Moment hierarchy for the spin-1/2 XY model on the Shastry–Sutherland lattice, J = (1, 1)

Spins 1/2 with Pauli matrices X, Y, Z sit on the infinite Shastry–Sutherland lattice (a square lattice with orthogonal diagonal dimers, equivalent to the tiling 3².4.3.4). Its 2D cell has four sites (A1 to A4), and A2(−1,0) is A2 shifted by (−1,0) cells. Each cell's ten bonds form two symmetry classes:
class 1, J₁ = 1: A1–A2, A1–A2(−1,0), A1–A3, A1–A3(0,1), A2–A4, A2–A4(0,1), A3–A4, A3–A4(−1,0) (making a connected net)
class 2, J₂ = 1: A1–A4(−1,1), A2–A3 (making dimers)
H = Σ J (XᵢXⱼ + YᵢYⱼ) counts each bond once. Bound the ground-state energy per site, e.

Bounds and proved ranges are rounded outwards (lower ends down, upper ends up), and a tiny safety margin can shift even round values. Gaps and percentages come from the printed numbers.

Let t₁, t₂ be the means of ⟨XX + YY⟩ over each class. Then e = 2t₁ + 0.5 t₂. Averaged over spin rotations about z, a bond has ⟨XX⟩ = ⟨YY⟩ = t/2. Squares give a first bound. Products are symmetrized, so that anticommuting strings cancel, and a string outside H is bounded by ±1.
Call A1 site 0 and A2, A3, A2(−1,0), A3(0,1), A4(−1,1) sites 1 to 5, with T₁ = X₀X₁+X₀X₂+X₀X₃+X₀X₄+Y₀Y₁+Y₀Y₂+Y₀Y₃+Y₀Y₄ and T₂ = X₀X₅+Y₀Y₅. For V = 6.3 + T₁ + 0.9 T₂,
  0 ≤ V² = 39.69 + 12.6 T₁ + 11.34 T₂ + T₁² + 1.8 T₁T₂ + 0.81 T₂².
On average T₁ = 4t₁, T₂ = t₂, T₁² ≤ 36 + 2t₂, T₁T₂ ≤ 4 + 2t₁ and T₂² ≤ 4, so 54t₁ + 13.34 t₂ ≥ −86.13.
Multiplying by 1/27 gives e ≥ −3.19 + R, with the remainder R = 0.00593 t₂ (rounded away from zero). Since t₂ ≥ −2, R ≥ −0.01186. So e ≥ −3.2019.

Any state bounds e from above. These repeat a unit along the given cell vectors, perhaps with commuting or disjoint gates on top, so that interval arithmetic can evaluate them on the infinite lattice.
optimized unit | repeated by | e ≤
four unentangled spins | (1,0) (0,1) | −1.5 + 10⁻⁶
four spins with 10 commuting gates exp(−iθSᶻSᶻ), one a bond, in local axes | (1,0) (0,1) | −1.7142
one 16-site cluster | (2,0) (0,2) | −1.6931
one 16-site cluster joined by three 4-site gates | (2,0) (0,2) | −1.7480

The matrix ⟨P†Q⟩ over any list of operators is positive semidefinite in every state. A ground state averaged over symmetries keeps its energy, so entries can be equated under translations and 8 point operations, and many vanish or coincide by spin symmetries and time reversal. Optimizing over the remaining entries, or moments, is a semidefinite program, whose dual certificate is verified in interval arithmetic. The list is centred on A1, with 1 included, and reach is the sum of an operator's sites' distances from the centre, in bonds. For example, with A1, A2, A4(−1,1), A3 as sites 0 to 3, the matrix's real part includes
P \ Q | X₀ | X₁ | X₂ | iZ₀Y₂ | iZ₀Y₃
X₀ | 1 | (1/2)t₁ | (1/2)t₂ | (1/2)t₂ | (1/2)t₁
X₁ | (1/2)t₁ | 1 | ⟨X₁X₂⟩ | 0 | 0
X₂ | (1/2)t₂ | ⟨X₁X₂⟩ | 1 | −⟨Z₀Z₂⟩ | 0
iZ₀Y₂ | (1/2)t₂ | 0 | −⟨Z₀Z₂⟩ | 1 | ⟨X₁X₂⟩
iZ₀Y₃ | (1/2)t₁ | 0 | 0 | ⟨X₁X₂⟩ | 1

rung | operators added (how many) | moments | e ≥ | relative gap to −1.7480 | uncertified t₁, t₂ | seconds
1 | X, Y, Z to reach 1 (18); H's own bond strings to reach 1 (10) | 12 | −2.1273 | 22% | −1.12, 0.24 | <0.1
2 | X, Y, Z to reach 3 (99); H's own bond strings to reach 3 (44) | 162 | −2.0953 | 20% | −1.20, 0.61 | <0.1
3 | other Pauli strings on bonds to reach 2 (56) | 236 | −1.8731 | 7.2% | −1.05, 0.46 | <0.1
4 | products of spins two steps apart to reach 2 (162) | 737 | −1.8520 | 5.9% | −1.05, 0.50 | 0.4
5 | three-spin products to reach 2 (270) | 1367 | −1.8266 | 4.5% | −1.07, 0.64 | 2
6 | H's own bond strings to reach 6 (132); other Pauli strings on bonds to reach 6 (462); products of spins two steps apart to reach 3 (324); three-spin products to reach 3 (675) | 6631 | −1.7980 | 2.9% | −1.08, 0.72 | 89
Three-spin products live on connected triples.

Starting from rung 5's −1.8266, each group of operators is either dropped or extended by one shell, and the extensions' gains were used to choose rung 6:
operators | e ≥ if dropped | next reach (how many) | moments | e ≥ if extended
X, Y, Z | −1.8340 | 4 (162) | 2367 | −1.8240
H's own bond strings | −1.8314 | 4 (62) | 1521 | −1.8249
other Pauli strings on bonds | −1.8353 | 3 (154) | 1628 | −1.8158
products of spins two steps apart | −1.8464 | 3 (324) | 2246 | −1.8203
three-spin products | −1.8520 | 3 (675) | 2461 | −1.8103
Dropping three-spin products costs most, 0.0254 or 32% of that rung's gap. Of the extensions that were run, that of three-spin products gains most, 0.0163 or 21% of that rung's gap. Adding other Pauli strings on bonds gained 0.2222 at first, but only 0.0087 of that is lost by dropping them now.

Rung 6 raises the −3.2019 worked out above to −1.7980, with a separate certificate that isn't printed. So −1.7980 ≤ e ≤ −1.7480, which is 0.2480 to 0.2980 below the unentangled state's −1.5. Diagonalizing 16 sites with periods (2,0) (0,2) gives an uncertified −1.8057, which the lower bound rules out for the infinite lattice. Minimizing and maximizing a mean under rung 5 and e ≤ −1.7480 bounds it too.
symmetry-averaged mean | rung 6, uncertified | best trial state | proved range
t₁ | −1.079 | −1.068 | −1.123 to −0.866
t₂ | 0.720 | 0.774 | −0.031 to 0.989
XX on A1–A4(−1,0) (2 steps) | 0.430 | not run | 0.161 to 0.544
XX on A1–A4 (2 steps) | 0.447 | not run | 0.215 to 0.593
XX on A1–A2(0,−1) (3 steps) | −0.392 | not run | −0.530 to −0.022
XX on A1–A1(1,1) (3 steps) | 0.374 | not run | −0.305 to 0.608
XX on A1–A4(1,1) (4 steps) | 0.381 | not run | not run

At other values of J₂, rung 5 and a state with commuting gates, its repeating unit and angles chosen afresh for each row, give these bounds, beside the rung's uncertified means:
J₂ | e ≥ | e ≤ | relative gap | t₁ | t₂ | XX on A1–A4(−1,0)
0.25 | −2.1292 | −2.0426 | 4.2% | −1.12 | 0.90 | 0.47
0.5 | −2.0196 | −1.9287 | 4.7% | −1.12 | 0.85 | 0.46
0.75 | −1.9172 | −1.8192 | 5.4% | −1.11 | 0.78 | 0.45
1.25 | −1.7687 | −1.5776 | 12% | −0.97 | 0.28 | 0.31
1.5 | −1.7561 | −1.5301 | 15% | −0.85 | −0.08 | 0.21
2 | −2.0001 | −1.9999 | 0.010% | 0.00 | −2.00 | 0.00